Random pinning in a harmonic two-sublattice square lattice: the zero-point energy

Atoms of mass 1 (A) and 1/4 (B) on the infinite two-sublattice square lattice (A and B sites alternate as on a chessboard) have one displacement x each. An A site (1/2 of all) has 4 neighbours, and a B site has 4 neighbours. A bond costs ½K(x_i − x_j)², with K = 1, and each B site has a tether x². Independently, with probability 1/2, each tether is removed.
Bound the quantum ground-state energy per atom, e, with ħ = 1.

Bounds and ranges, including those in percent, are rounded outwards (lower ends down, upper ends up). Gaps and other percentages come from the printed bounds.

Let ξ = 1 or 0 be the factor on a tether's stiffness, so that ξ_k = ⟨ξᵏ⟩ = 1/2 for every k ≥ 1. With D the force-constant matrix in mass-weighted coordinates, e = ½ tr √D per atom. This is 1.690574 to 1.690575 if every ξ = 1, and 1.444509 to 1.444549 if every ξ = 0. It is jointly concave in the ξ's and, as a trace norm, jointly convex in their square roots. By Jensen's inequality, the uniform crystal with ξ = 1/2 gives e ≤ 1.5764, and that with ξ = 1/4 = ⟨√ξ⟩² gives e ≥ 1.5134. Raising one ξ lowers D^(−1/2), and with it the slope of e in any other, so e is also concave in the probability. Two pure domains thus give e ≥ 1/2 × 1.690574 + 1/2 × 1.444509 ≥ 1.5675.

At most μ₀ = 1 mode per atom can have ω > 0. The moments μ_k = tr Dᵏ per atom are sums over closed walks on the atoms. Staying has the weight 4/m on A and (4 + 2ξ)/m on B, and stepping along a bond −K/m. Using one tether j times brings a factor ξ_j:
μ₁ = 10 + 4ξ₁ = 12
μ₂ = 152 + 128ξ₁ + 32ξ₂ = 232
μ₃ = 2560 + 3264ξ₁ + 1536ξ₂ + 256ξ₃ = 5088
μ₄ = 44224 + 74752ξ₁ + 51200ξ₂ + 16384ξ₃ + 2048ξ₄ = 116416

Now 2e sums ω over the modes, and μ_k sums ω²ᵏ. By Hölder's inequality, e ≤ ½√(μ₀μ₁) ≤ 1.7321 and e ≥ ½√(μ₁³/μ₂) ≥ 1.3645. Polynomials that are nonnegative for ω ≥ 0 and have no odd power beyond ω, summed over the modes, do better:
(ω − 2)²(ω − 5)²(ω² + 14ω + 59) = ω⁶ − 68ω⁴ + 2211ω² − 6860ω + 5900 ≥ 0, so 13720e ≤ 5900μ₀ + 2211μ₁ − 68μ₂ + μ₃, or e ≤ 1.5849.
ω(ω − 3)²(ω − 5)²(79ω³ + 1264ω² + 7201ω + 15360) = 79ω⁸ − 5597ω⁶ + 145549ω⁴ − 2066175ω² + 3456000ω ≥ 0, so 6912000e ≥ 2066175μ₁ − 145549μ₂ + 5597μ₃ − 79μ₄, or e ≥ 1.4912.

Such polynomials with n double roots need the moments up to μ_2n, and the best roots are Gauss nodes. The moments are exact, from an expansion in the fluctuations of ξ with the listed number of terms.
n | μ_2n/μ_(2n−1) | terms | e ≥ | e ≤ | gap/upper bound | seconds from n − 1 to n
2 | 22.9 | 35 | 1.500 | 1.583 | 5.2% | 0.002
3 | 23.8 | 91 | 1.5590 | 1.5719 | 0.82% | 0.002
4 | 24.4 | 219 | 1.5618 | 1.5697 | 0.50% | 0.003
5 | 24.7 | 515 | 1.56641 | 1.56883 | 0.15% | 0.004
6 | 24.8 | 1177 | 1.56745 | 1.56872 | 0.081% | 0.007
8 | 25.0 | 5797 | 1.568315 | 1.568565 | 0.016% | 0.03
10 | 25.1 | 27605 | 1.568483 | 1.568544 | 0.0039% | 0.2
12 | 25.2 | 127950 | 1.568519 | 1.568540 | 0.0013% | 1
13 | 25.2 | 273874 | 1.568530 | 1.568540 | 0.00064% | 2
In all, 1.568530 ≤ e ≤ 1.568540.

The random mixture lies 0.061% to 0.064% above two pure domains. At other probabilities, with n = 15:
probability | μ₁ | μ₂ | e ≥ | e ≤ | excess over domains
0.1 | 13.6 | 296 | 1.666261 | 1.666262 | 0.017% to 0.018%
0.25 | 13 | 272 | 1.629712 | 1.629713 | 0.039% to 0.041%
0.75 | 11 | 192 | 1.506912 | 1.506935 | 0.056% to 0.061%
0.9 | 10.4 | 168 | 1.469571 | 1.469661 | 0.028% to 0.038%